The transverse-field Ising model on a polyhedron of 10 triangles and 2 quadrilaterals, at Γ = 1.5

With Pauli matrices on 9 sites, H = C − Γ Σ Xᵢ and C = Σ J ZᵢZⱼ over 19 bonds:
J = 1 on the path 1–2–…–9, 1–6, 1–8, 2–4, 2–8, 3–6, 4–6, 4–8, 4–9, 5–9, 6–8, 7–9
Bound the lowest energy E₀.

Bounds are rounded outwards (lower ones down, upper ones up), and the values g(b) are rounded down before they are summed. Errors come from the printed bounds.

C is least, −9, in 6 configurations, such as {1,3,4,5,7,8} down, which frustrates 1–8, 3–4, 4–5, 4–8, 7–8. So −9 − 9×1.5 = −22.5 ≤ E₀ ≤ −13.5, the energy with every X = 1. Give each site half of its bonds' energy, of size at most ½Σ|J|. Xᵢ anticommutes with that, so E₀ ≥ −4×√(1.5² + 1.5²) − 2×√(1.5² + 2²) − 3×√(1.5² + 3²) ≥ −23.548. That ignores frustration. Sharing out only 0.35C, and bounding the rest by C's minimum, E₀ ≥ −0.65×9 − 4×√(1.5² + 0.525²) − 2×√(1.5² + 0.7²) − 3×√(1.5² + 1.05²) ≥ −21.011.

No off-diagonal element is positive, so E₀ ≥ min Hψ/ψ over configurations, for any ψ > 0 (Barta). Take ψ = r^(C/2) with r = 0.795. If flipping site i raises C by 2bᵢ, then Hψ/ψ = Σ g(bᵢ) with g(b) = −b/2 − 1.5×0.795ᵇ, which is at least −3.379 at b = 6, −2.6 at 4, −2.254 at 3, −1.949 at 2, −1.693 at 1, −1.5 at 0, −1.387 at −1, −1.374 at −2, −1.486 at −3, −1.756 at −4, −2.942 at −6. The worst configuration at each value of C:
C | configurations | down spins of the worst | Hψ/ψ
−9 | 6 | {1,3,4,5,7,8} | g(6) + 2g(4) + 4g(1) + 2g(0) ≥ −18.351
−7 | 24 | {1,3,4,7} | g(4) + 2g(3) + 2g(2) + g(1) + 2g(0) + g(−1) ≥ −17.086
−5 | 56 | {1,3,5,7} | 4g(3) + g(2) + 2g(0) + 2g(−2) ≥ −16.713
−3 | 88 | {2,5,6} | 2g(4) + 3g(1) + g(0) + g(−1) + 2g(−2) ≥ −15.914
−1 | 100 | {2,6} | g(6) + g(4) + 2g(1) + 2g(−1) + 2g(−2) + g(−4) ≥ −16.643
1 | 96 | {1,3,5} | 3g(3) + 2g(0) + 2g(−2) + g(−3) + g(−4) ≥ −15.752
3 | 66 | {1,3…8} | 2g(4) + 4g(−1) + 2g(−2) + g(−6) ≥ −16.438
5 | 32 | {2,5} | g(4) + g(3) + 2g(−1) + 2g(−2) + g(−3) + 2g(−4) ≥ −15.374
7 | 22 | {6} | g(6) + 4g(−1) + 4g(−4) ≥ −15.951
9 | 8 | {1,2} | g(2) + g(1) + g(−1) + g(−2) + 2g(−3) + 3g(−4) ≥ −14.643
11 | 4 | {2} | g(4) + 2g(−1) + 2g(−3) + 3g(−4) + g(−6) ≥ −16.556
13 | 8 | {1} | g(3) + g(−2) + 3g(−3) + 3g(−4) + g(−6) ≥ −16.296
19 | 2 | {} | 4g(−3) + 2g(−4) + 3g(−6) ≥ −18.282
So Barta's bound is E₀ ≥ −18.351.

The eigenvector certifies −15.99426 ≤ E₀ ≤ −15.99425. It has mean X ≈ 0.83, and weight ≈ 0.19 on the 6 minima of C. Optimized Barta and Rayleigh bounds, with sizes counted after symmetry, and errors from that upper end relative to the 2.49425 that it gains below −13.5:
  log ψ ∝ C (1 parameter): −18.343 (94%) and −15.833 (6.5%)
  a weight per bond (6 parameters): −17.346 (54%) and −15.878 (4.7%)
  + ZᵢZⱼ at distance 2 (13 parameters): −16.307 (13%) and −15.9875 (0.27%)
  + any function of each bᵢ (24 parameters): −16.110 (4.6%) and −15.9921 (0.086%)
Minimizing ⟨H⟩ subject only to ⟨O†O⟩ ≥ 0 needs no enumeration. It gives −16.351 (14%; 43 moments) with O spanned by 1 and single Paulis, −16.351 (14%; 102 moments) with bond ZZ too and −16.010 (0.63%; 641 moments, 0.6 s) with all bond strings.

The two simple lower bounds at other fields, each retuned, with wC shared out among the sites and the rest bounded by C's minimum:
Γ | w | anticommutation ≥ | r | Barta ≥ | E₀ ≤
0.25 | 0.05 | −11.01 | 0.581 | −10.15 | −9.49
1 | 0.25 | −17.01 | 0.745 | −14.77 | −12.62
3 | 0.7 | −33.03 | 0.871 | −30.22 | −28.32
10 | 1 | −92.17 | 0.9536 | −91.21 | −90.44